Density-matrix bounds for H₂NP⁺ as the P–N bond stretches, (7e, 6o)

The model geometry is planar C2v, with these bond lengths in Å: P–N 1.60; each N–H 1.03. Angle: H1–N–H2 113°. From there P–N is set to r = 1.4, 1.6, 1.9, 2.3, 2.7 and 3.2 Å, the pieces moving rigidly. At each point H is the Coulomb Hamiltonian of 7 electrons in the 6 natural orbitals of a ²B₂ CASSCF/cc-pVDZ solution, with 8 inner orbitals (5 a₁, 1 b₁, 2 b₂) kept full. This finite model is defined by its integrals in double precision, and its lower bounds say nothing about the continuum.

Orbitals at 1.6 Å (C2v labels; main atomic weights):
1 (a₁): P 3s
2 (a₁): σ(P–N); N 2p 48%, P 3p 34%
3 (b₁): π(P–N); N 2p 72%, P 3p 27%
4 (b₂): P 3p
5 (b₁): π*(P–N); P 3p 66%, N 2p 28%
6 (a₁): σ*(P–N); P 3p 53%, N 2p 20%

E(r) is H's lowest doublet eigenvalue, in millihartree (mEh) from −396.057 hartree. The correlation energy will mean its depth below Φ, the high-spin determinant of these orbitals with most weight in that state. How do the lower bounds hold up along this path, and what do they prove about its shape?

Energy bounds are rounded outwards (lower ones down, upper ones up). The gaps and percentages that follow come from the printed numbers.

⟨H⟩ is linear in the one- and two-electron density matrices (the moments), so its minimum under conditions that every state obeys is a lower bound, here certified in interval arithmetic. The minimizing moments are called the optimum. With annihilators a, occupations n = a†a and their total N, ⟨B†B⟩ ≥ 0 for any linear combination B of monomials aa (D), a†a† (Q) or a†a (G). For aaa (T1) or a†aa (T2), the three-electron terms cancel in ⟨B†B + BB†⟩ ≥ 0. With S_z = S = 1/2, the sum rules are ⟨X(N↑ − 4)⟩ = ⟨X(N↓ − 3)⟩ = ⟨XS₊⟩ = 0 for X = 1 or a†a.

Full CI gives the trial state Ψ (²B₂), which is numerically exact, so the gaps below are the lower bounds' own slack.
r | natural occupations | weight of Φ | correlation energy | E ≤
1.4 Å | 2.00 1.99 1.96 1.00 0.04 0.02 | 0.97 | 48.7 | −4.750
1.6 Å | 1.99 1.98 1.93 1.00 0.07 0.03 | 0.95 | 63.5 | −63.056
1.9 Å | 1.99 1.95 1.83 1.00 0.17 0.05 | 0.88 | 96.6 | −35.425
2.3 Å | 1.99 1.93 1.46 1.00 0.54 0.07 | 0.64 | 159 | 25.116
2.7 Å | 2.00 1.93 1.19 1.00 0.81 0.08 | 0.46 | 205 | 64.985
3.2 Å | 2.00 1.95 1.07 1.00 0.93 0.05 | 0.40 | 227 | 100.260
At 2.7 Å and 3.2 Å, Φ is a poor reference. It may lie well above the Hartree–Fock determinant, which would make the relative gaps there look smaller.

Lower bounds, with each gap as a share of the correlation energy:
r | DQ | DQG | DQG+T1 | DQG+T1+T2
1.4 Å | −104.4 (205%) | −7.94 (6.6%) | −5.707 (2.0%) | −4.798 (0.099%)
1.6 Å | −199.0 (214%) | −67.41 (6.9%) | −64.706 (2.6%) | −63.184 (0.20%)
1.9 Å | −254 (226%) | −42.91 (7.7%) | −39.36 (4.1%) | −35.851 (0.44%)
2.3 Å | −313 (213%) | 14.13 (6.9%) | 18.78 (4.0%) | 24.452 (0.42%)
2.7 Å | −365 (210%) | 54.76 (5.0%) | 59.29 (2.8%) | 64.672 (0.15%)
3.2 Å | −346 (197%) | 92.37 (3.5%) | 96.93 (1.5%) | 100.220 (0.018%)
mean seconds | 0.06 | 0.1 | 0.2 | 1.1

Next is the DQG optimum, uncertified. An eigenvalue is the least value of a condition's mean square over B with coefficients of norm 1 (– if above −10⁻⁵).
r | DQG gap | largest difference from Ψ's occupations | T1 eigenvalue | T2 eigenvalue | gap closed by T1
1.4 Å | 3.19 | 0.0046 | −0.0027 | −0.0036 | 70%
1.6 Å | 4.354 | 0.0085 | −0.0040 | −0.0052 | 62%
1.9 Å | 7.485 | 0.019 | −0.0071 | −0.011 | 47%
2.3 Å | 10.986 | 0.023 | −0.016 | −0.023 | 42%
2.7 Å | 10.225 | 0.038 | −0.016 | −0.025 | 44%
3.2 Å | 7.89 | 0.028 | −0.018 | −0.019 | 58%

At 1.6 Å, Ψ has the leading weights |222100⟩ 0.950, |220120⟩ 0.024, |211111⟩ 0.012 (digits are occupations of that point's natural orbitals, in order). The DQG optimum violates T1, for example on orbitals 1 [P 3s], 3 [π(P–N)] and 5 [π*(P–N)]. Take B₁ = a₃↓a₁↓a₁↑ and B₂ = a₅↓a₅↑a₃↓ (braces are anticommutators).
rounded mean of | Ψ | DQG
{B₁†, B₁} = n₁↑n₁↓n₃↓ + (1−n₁↑)(1−n₁↓)(1−n₃↓) = 1 − n₁↑ − n₁↓ − n₃↓ + n₁↑n₁↓ + n₁↑n₃↓ + n₁↓n₃↓ | 0.9622 | 0.9601
{B₂†, B₂} = n₃↓n₅↑n₅↓ + (1−n₃↓)(1−n₅↑)(1−n₅↓) | 0.0023 | 0.0005
{B₁†, B₂} = [n₃↓ + (1−n₃↓)]a†₁↑a†₁↓a₅↓a₅↑ = a†₁↑a†₁↓a₅↓a₅↑ | −0.0401 | −0.0536
In the last column the cross term's size exceeds the Cauchy–Schwarz limit √(0.9601×0.0005) = 0.0219. For B = B₁ + 12B₂, ⟨B†B + BB†⟩ = 0.9601 + 144×0.0005 − 24×0.0536 = −0.2543, against 0.3310 in Ψ. Alone, this 2×2 block gives E ≥ −67.30, closing 2.5% of the gap.

That optimum also violates T2, for example on orbitals 1 [P 3s], 4 [P 3p] and 5 [π*(P–N)]. Take B₁ = a†₁↑a₅↓a₄↓ and B₂ = a†₅↑a₄↓a₁↓.
rounded mean of | Ψ | DQG
{B₁†, B₁} = (1−n₁↑)n₄↓n₅↓ + n₁↑(1−n₄↓)(1−n₅↓) = n₁↑ − n₁↑n₄↓ − n₁↑n₅↓ + n₄↓n₅↓ | 0.9623 | 0.9613
{B₂†, B₂} = n₁↓n₄↓(1−n₅↑) + (1−n₁↓)(1−n₄↓)n₅↑ | 0.0021 | 0.0007
{B₁†, B₂} = [n₄↓ + (1−n₄↓)]a†₅↑a†₅↓a₁↓a₁↑ = a†₅↑a†₅↓a₁↓a₁↑ | −0.0401 | −0.0536
In the last column the cross term's size exceeds the Cauchy–Schwarz limit √(0.9613×0.0007) = 0.0259. For B = B₁ + 12B₂, ⟨B†B + BB†⟩ = 0.9613 + 144×0.0007 − 24×0.0536 = −0.2243, against 0.3023 in Ψ. Alone, this 2×2 block gives E ≥ −67.34, closing 1.6% of the gap.

At 2.3 Å, where the DQG gap is largest in mEh, Ψ has the leading weights |222100⟩ 0.639, |220120⟩ 0.185, |221110⟩ 0.124. The DQG optimum violates T1, for example on orbitals 2 [σ(P–N)], 3 [π(P–N)] and 5 [π*(P–N)]. Take B₁ = a₃↓a₃↑a₂↓, B₂ = a₅↓a₅↑a₂↓ and B₃ = a₅↑a₃↓a₂↓.
rounded mean of | Ψ | DQG
{B₁†, B₁} = n₂↓n₃↑n₃↓ + (1−n₂↓)(1−n₃↑)(1−n₃↓) = 1 − n₂↓ − n₃↑ − n₃↓ + n₂↓n₃↑ + n₂↓n₃↓ + n₃↑n₃↓ | 0.651 | 0.660
{B₂†, B₂} = n₂↓n₅↑n₅↓ + (1−n₂↓)(1−n₅↑)(1−n₅↓) | 0.201 | 0.189
{B₃†, B₃} = n₂↓n₃↓n₅↑ + (1−n₂↓)(1−n₃↓)(1−n₅↑) | 0.026 | 0.021
{B₁†, B₂} = [n₂↓ + (1−n₂↓)]a†₃↑a†₃↓a₅↓a₅↑ = a†₃↑a†₃↓a₅↓a₅↑ | −0.355 | −0.347
{B₁†, B₃} = −[n₂↓n₃↓ − (1−n₂↓)(1−n₃↓)]a†₃↑a₅↑ = (1 − n₂↓ − n₃↓)a†₃↑a₅↑ | −0.121 | −0.121
{B₂†, B₃} = −[n₂↓n₅↑ − (1−n₂↓)(1−n₅↑)]a†₅↓a₃↓ = (1 − n₂↓ − n₅↑)a†₅↓a₃↓ | 0.063 | 0.051
For B = B₁ + B₂ + 2B₃, the last column gives ⟨B†B + BB†⟩ = 0.660 + 0.189 + 4×0.021 − 2×0.347 − 4×0.121 + 4×0.051 = −0.041, against 0.014 in Ψ. Alone, this 3×3 block gives E ≥ 14.38, closing 2.3% of the gap.

That optimum also violates T2, for example on orbitals 2 [σ(P–N)], 3 [π(P–N)], 5 [π*(P–N)] and 6 [σ*(P–N)]. Take B₁ = a†₆↑a₅↓a₂↑ and B₂ = a†₆↑a₆↓a₃↑.
rounded mean of | Ψ | DQG
{B₁†, B₁} = n₂↑n₅↓(1−n₆↑) + (1−n₂↑)(1−n₅↓)n₆↑ = n₆↑ + n₂↑n₅↓ − n₂↑n₆↑ − n₅↓n₆↑ | 0.221 | 0.227
{B₂†, B₂} = n₃↑(1−n₆↑)n₆↓ + (1−n₃↑)n₆↑(1−n₆↓) | 0.010 | −0.001
{B₁†, B₂} = [(1−n₆↑) + n₆↑]a†₂↑a†₅↓a₆↓a₃↑ = a†₂↑a†₅↓a₆↓a₃↑ | 0.037 | 0.039
The last column's −0.001 for B₂ is already impossible, and the cross term makes it worse. For B = B₁ − 4B₂, ⟨B†B + BB†⟩ = 0.227 − 16×0.001 − 8×0.039 = −0.101, against 0.085 in Ψ. Alone, this 2×2 block gives E ≥ 14.26, closing 1.2% of the gap.

At 3.2 Å, Ψ has the leading weights |222100⟩ 0.399, |220120⟩ 0.333, |221110⟩ 0.238. The DQG optimum violates T2, for example on orbitals 3 [π(P–N)], 5 [π*(P–N)] and 6 [σ*(P–N)]. Take B₁ = a†₆↓a₃↓a₃↑, B₂ = a†₆↓a₅↓a₅↑ and B₃ = a†₆↓a₅↑a₃↓.
rounded mean of | Ψ | DQG
{B₁†, B₁} = n₃↑n₃↓(1−n₆↓) + (1−n₃↑)(1−n₃↓)n₆↓ = n₆↓ + n₃↑n₃↓ − n₃↑n₆↓ − n₃↓n₆↓ | 0.407 | 0.414
{B₂†, B₂} = n₅↑n₅↓(1−n₆↓) + (1−n₅↑)(1−n₅↓)n₆↓ | 0.341 | 0.322
{B₃†, B₃} = n₃↓n₅↑(1−n₆↓) + (1−n₃↓)(1−n₅↑)n₆↓ | 0.042 | 0.045
{B₁†, B₂} = [(1−n₆↓) + n₆↓]a†₃↑a†₃↓a₅↓a₅↑ = a†₃↑a†₃↓a₅↓a₅↑ | −0.372 | −0.365
{B₁†, B₃} = −[n₃↓(1−n₆↓) − (1−n₃↓)n₆↓]a†₃↑a₅↑ = −(n₃↓ − n₆↓)a†₃↑a₅↑ | −0.124 | −0.136
{B₂†, B₃} = −[n₅↑(1−n₆↓) − (1−n₅↑)n₆↓]a†₅↓a₃↓ = −(n₅↑ − n₆↓)a†₅↓a₃↓ | 0.113 | 0.101
For B = 3B₁ + 2B₂ + 3B₃, the last column gives ⟨B†B + BB†⟩ = 9×0.414 + 4×0.322 + 9×0.045 − 12×0.365 − 18×0.136 + 12×0.101 = −0.197, against 0.065 in Ψ. Alone, this 3×3 block, the better of two tried, gives E ≥ 92.81, closing 5.6% of the gap.

One point's lower bound and another's upper bound enclose E(3.2 Å) − E(1.6 Å), which the trial energies put at 163.316.
conditions | at least | at most | width over that
DQG | 92.37 − (−63.056) = 155.426 | 100.260 − (−67.41) = 167.67 | 7.5%
DQG+T1 | 96.93 − (−63.056) = 159.986 | 100.260 − (−64.706) = 164.966 | 3.0%
DQG+T1+T2 | 100.220 − (−63.056) = 163.276 | 100.260 − (−63.184) = 163.444 | 0.10%
DQG proves that 1.6 Å is the lowest of these points in this orbital space, whereas DQ cannot rule out 1.4 Å, 1.9 Å, 2.3 Å, 2.7 Å or 3.2 Å.